A particle in a wavy disc with the harmonics 1, 2 and 4

A hard wall follows (1.25ρ cos t, ρ sin t), with ρ = 1 + 0.2 cos t + 0.2 cos 2t − 0.05 cos 4t. Bound the lowest eigenvalue λ of the continuum −∇² inside.

Bounds, including those on the sums u and v, are rounded outwards (lower ones down, upper ones up). Percentages come from the printed bounds.

The area is 1.3015625π, so Faber–Krahn gives λ ≥ 4.443. In polar coordinates, these two sums solve −∇²ψ = k²ψ exactly, for k = 2.19 and 2.4:

u = J₀(2.19r) + 0.53 J₁(2.19r) cos θ + 1.1 J₂(2.19r) cos 2θ + 0.28 J₃(2.19r) cos 3θ − 0.85 J₄(2.19r) cos 4θ
v = J₀(2.4r) + 0.77 J₁(2.4r) cos θ + 1.2 J₂(2.4r) cos 2θ + 0.16 J₃(2.4r) cos 3θ − 0.25 J₄(2.4r) cos 4θ

Along the part of the wall that symmetry doesn't repeat, with each term rounded to four decimals and left out if that gives zero:

t | r, θ | u on the wall | v on the wall
0° | 1.687, 0.0° | −0.3990 + 0.0295 + 0.4720 + 0.1145 − 0.1994 = 0.0176 | −0.3934 − 0.0654 + 0.4218 + 0.0691 − 0.0721 = −0.0400
15° | 1.656, 12.1° | −0.3942 + 0.0435 + 0.4420 + 0.0907 − 0.1265 = 0.0555 | −0.3987 − 0.0426 + 0.4052 + 0.0553 − 0.0461 = −0.0269
30° | 1.548, 24.8° | −0.3625 + 0.0882 + 0.3357 + 0.0281 + 0.0254 = 0.1149 | −0.4000 + 0.0332 + 0.3311 + 0.0177 + 0.0095 = −0.0085
45° | 1.349, 38.7° | −0.2439 + 0.1474 + 0.1171 − 0.0369 + 0.0967 = 0.0804 | −0.3295 + 0.1482 + 0.1269 − 0.0245 + 0.0373 = −0.0416
60° | 1.095, 54.2° | 0.0039 + 0.1615 − 0.1492 − 0.0528 + 0.0436 = 0.0070 | −0.1095 + 0.2087 − 0.1747 − 0.0367 + 0.0174 = −0.0948
75° | 0.869, 71.5° | 0.2794 + 0.0978 − 0.2906 − 0.0263 − 0.0066 = 0.0537 | 0.1741 + 0.1393 − 0.3562 − 0.0189 − 0.0027 = −0.0644
90° | 0.750, 90.0° | 0.4311 − 0.2943 − 0.0141 = 0.1227 | 0.3400 − 0.3674 − 0.0058 = −0.0332
105° | 0.764, 108.5° | 0.4134 − 0.0970 − 0.2416 + 0.0189 − 0.0041 = 0.0896 | 0.3204 − 0.1423 − 0.3010 + 0.0137 − 0.0017 = −0.1109
120° | 0.881, 125.8° | 0.2646 − 0.1800 − 0.1167 + 0.0315 + 0.0204 = 0.0198 | 0.1583 − 0.2554 − 0.1428 + 0.0225 + 0.0083 = −0.2091
135° | 1.028, 141.3° | 0.0815 − 0.2268 + 0.0978 + 0.0210 + 0.0397 = 0.0132 | −0.0325 − 0.3035 + 0.1163 + 0.0148 + 0.0160 = −0.1889
150° | 1.135, 155.2° | −0.0412 − 0.2409 + 0.3167 − 0.0161 + 0.0098 = 0.0283 | −0.1529 − 0.3035 + 0.3670 − 0.0111 + 0.0039 = −0.0966
165° | 1.179, 167.9° | −0.0886 − 0.2465 + 0.4584 − 0.0524 − 0.0464 = 0.0245 | −0.1973 − 0.3008 + 0.5250 − 0.0359 − 0.0183 = −0.0273
180° | 1.188, 180.0° | −0.0971 − 0.2494 + 0.5050 − 0.0659 − 0.0715 = 0.0211 | −0.2051 − 0.3025 + 0.5769 − 0.0451 − 0.0282 = −0.0040

A fine grid with a bound on the second derivative proves u ≥ 0.0053 and v ≤ −0.0038 on the whole wall. As v(0) = 1, a nodal domain of v lies inside, so λ ≤ 2.4² = 5.76. If u were negative somewhere inside, that nodal domain would have the level 2.19², and so by Faber–Krahn an area of at least 1.205π. For r ≤ 0.35, |Jₘ(x)| ≤ (x/2)ᵐ/m! gives u ≥ J₀(0.7665) − 0.288 > 0. The remaining area 1.1790625π is too small. So u is positive, and by Barta λ ≥ 2.19² = 4.7961. Linear programs for the coefficients, which must leave a margin for the gaps in the grid, give:

highest order | lower | upper | gap/upper | time
0 | 2.03 | none found | – | 0.2 s
1 | 2.7 | 10.3 | 74% | 0.3 s
2 | 4.65 | 5.69 | 18% | 0.4 s
4 | 4.85 | 5.62 | 14% | 0.6 s
7 | 5.08 | 5.37 | 5.4% | 0.9 s
11 | 5.15 | 5.30 | 2.8% | 1.2 s
17 | 5.181 | 5.266 | 1.6% | 1.8 s

The best lower bound, 5.181, beats Faber–Krahn by 17%.